Is there a gap in a qubit chain with the moves 0011 ↔ 1100 and 0100 ↔ 1000?

Each site of an infinite chain has the states |0⟩, |1⟩, and H = Σhᵢ, where hᵢ acts on 4 consecutive sites as 3P₁ + 3P₂ + (1/2)P₃, with orthogonal projectors on
P₁: |0011⟩ − 2|1100⟩
P₂: |0100⟩ + 3|1000⟩
P₃: the span of |0001⟩, |1110⟩, |1111⟩
Bound Δ, the infimum of the positive spectrum over all finite defects and domain walls between zero-energy states.

All bounds are rounded outwards (lower ones down, upper ones up). The percentage width comes from the printed bounds, as does the percentage after “at least”, which is rounded down.

The moves conserve the count N(1). Up to period 3, the repeating patterns on which no term acts are 0, 01 and 011.

Upper bounds. H maps a finite defect in such patterns only to other shapes and positions of it, and any positive level among these is at least Δ (z is the Bloch phase per step, tried at ±1). A search of hundreds of defects for low levels gave these examples:
- …000 1 000… only hops, in steps of 1. On it 10H = 35 + 9z + 9z⁻¹. At z = −1 this is 17/10.
- …000 1010… cannot move. On it H = 1/2.
- …110110 0 0101… reaches more than 1000 shapes. Keeping 3, 10, 40, 200, 1000 of them, always adding the narrowest neighbour (widths up to 3, 8, 14, 21, 27), and minimizing ⟨H²⟩/⟨H⟩, which ignores zero modes, gives Δ ≤ 0.162, 0.0910, 0.0806, 0.0803, 0.0803.

On 5 sites, h₁+h₂ splits the strings on which it acts into connected classes. Those with the lowest nonzero levels are:
00001 (and 4 more with this spectrum): 1/2
00011 01100: [[11,−12], [−12,24]]/10, characteristic polynomial 10x² − 35x + 12, eigenvalues (35 − √745)/20, (35 + √745)/20
00100 01000 10000: [[3,9,0], [9,30,9], [0,9,27]]/10, eigenvalues 0, 21/10, 39/10
00110 10100 11000: [[6,0,−12], [0,3,9], [−12,9,51]]/10, characteristic polynomial x(25x² − 150x + 63), eigenvalues 0, (15 − 9√2)/5, (15 + 9√2)/5
01001 10001: [[3,9], [9,32]]/10, characteristic polynomial 20x² − 70x + 3, eigenvalues (35 − √1165)/20, (35 + √1165)/20
10011 11100: [[6,−12], [−12,29]]/10, characteristic polynomial 10x² − 35x + 3, eigenvalues (35 − √1105)/20, (35 + √1105)/20
11110 (and 1 more with this spectrum): 1

On 7 sites, h₁+h₂+h₃+h₄ has these lowest classes:
the 12 strings connected to 0000011: eigenvalues 0.0495, 0.0910, 0.551, 0.857, …
0000111 0011001 1001001 1010001 1100001: [[11,−12,0,0,0], [−12,30,0,0,−12], [0,0,3,9,0], [0,0,9,35,9], [0,−12,0,9,56]]/10, eigenvalues 0.0525, 0.461, 2.94, 3.68, …
0010010 0100010 1000010: [[3,9,0], [9,35,9], [0,9,32]]/10, characteristic polynomial 200x³ − 1400x² + 2318x − 105, eigenvalues 0.0466, 2.57, 4.38
0011010 1010010 1100010: [[6,0,−12], [0,3,9], [−12,9,56]]/10, characteristic polynomial 100x³ − 650x² + 297x − 9, eigenvalues 0.0326, 0.459, 6.01
0100101 1000101: [[3,9], [9,32]]/10, characteristic polynomial 20x² − 70x + 3, eigenvalues (35 − √1165)/20, (35 + √1165)/20
0100110 0110100 0111000 1000110 1010100 1011000: [[9,0,−12,9,0,0], [0,3,9,0,0,0], [−12,9,56,0,0,0], [9,0,0,38,0,−12], [0,0,0,0,3,9], [0,0,0,−12,9,51]]/10, eigenvalues 0.0406, 0.126, 0.489, 3.35, …
1001101 1101001 1110001: [[6,0,−12], [0,3,9], [−12,9,61]]/10, characteristic polynomial 50x³ − 350x² + 171x − 9, eigenvalues 0.0599, 0.464, 6.48

Lower bounds. Let εₘ be the least nonzero level of m consecutive terms with open ends. Terms more than 3 apart commute, so their products are ≥ 0, and ‖h‖ ≤ 3. Squaring the block and adding its translates, as Knabe did, then gives Δ ≥ (mεₘ − 3² × 3)/(m − 3), which no length below makes positive. More flexibly, a semidefinite program makes Σᵢⱼhᵢhⱼ/(m − |i − j|) − γΣhᵢ/m + Y⊗1 − 1⊗Y ≥ 0 on the block, where Y acts on the excited states of m − 1 terms, within each class of strings that they connect. Over all translates Y cancels and only distant products are missing, so H² ≥ γH and Δ ≥ γ.
m | largest matrix | εₘ ≥ | in the class of | unknowns in Y | γ | seconds
4 | 12 | 0.0326 | 0011010 | 90 | fails (≈ −0.20) | 0.07
5 | 27 | 0.0326 | 00110101 | 298 | fails (≈ −0.016) | 0.1
6 | 48 | 0.0326 | 001101010 | 1064 | 0.0703 | 1
7 | 99 | 0.0326 | 0011010101 | 3996 | 0.0737 | 11
8 | 197 | 0.0326 | 00110101010 | – | not run | 0.2

What mattered at m = 6. Each version of that inequality is limited by a worst block state (uncertified), whose products at distance 0, 1, … add up to about the best γ, in units of its energy. With Y = 0 it has ≈0, 7, 2, 2, 54, 35% of its energy on successive terms, whereas Y forces equal shares.
version | % of its energy in the leading parts of h | products by distance | γ
Y = 0 | P₁: 61, P₂: 37, P₃: 2 | 2.952, −2.539, −0.259, −0.937, ≈0, ≈0 | none
no products beyond distance 3 | P₁: 39, P₂: 34, P₃: 27 | 2.329, −1.626, −0.190, −0.566 | none
full | P₃: 69, P₂: 25, P₁: 6 | 1.2844, −0.7639, −0.6915, 0.2071, 0.0291, 0.0052 | 0.0703

So 0.0737 ≤ Δ ≤ 0.0803, a width of 8.2% of the upper bound. The level ε₈ ≤ 0.0327, with 2, 7, 91, ≈0, ≈0, ≈0, ≈0, ≈0% of its energy on successive terms (averaged over its degenerate states), lies at least 55% below Δ: the ends put it inside the bulk gap.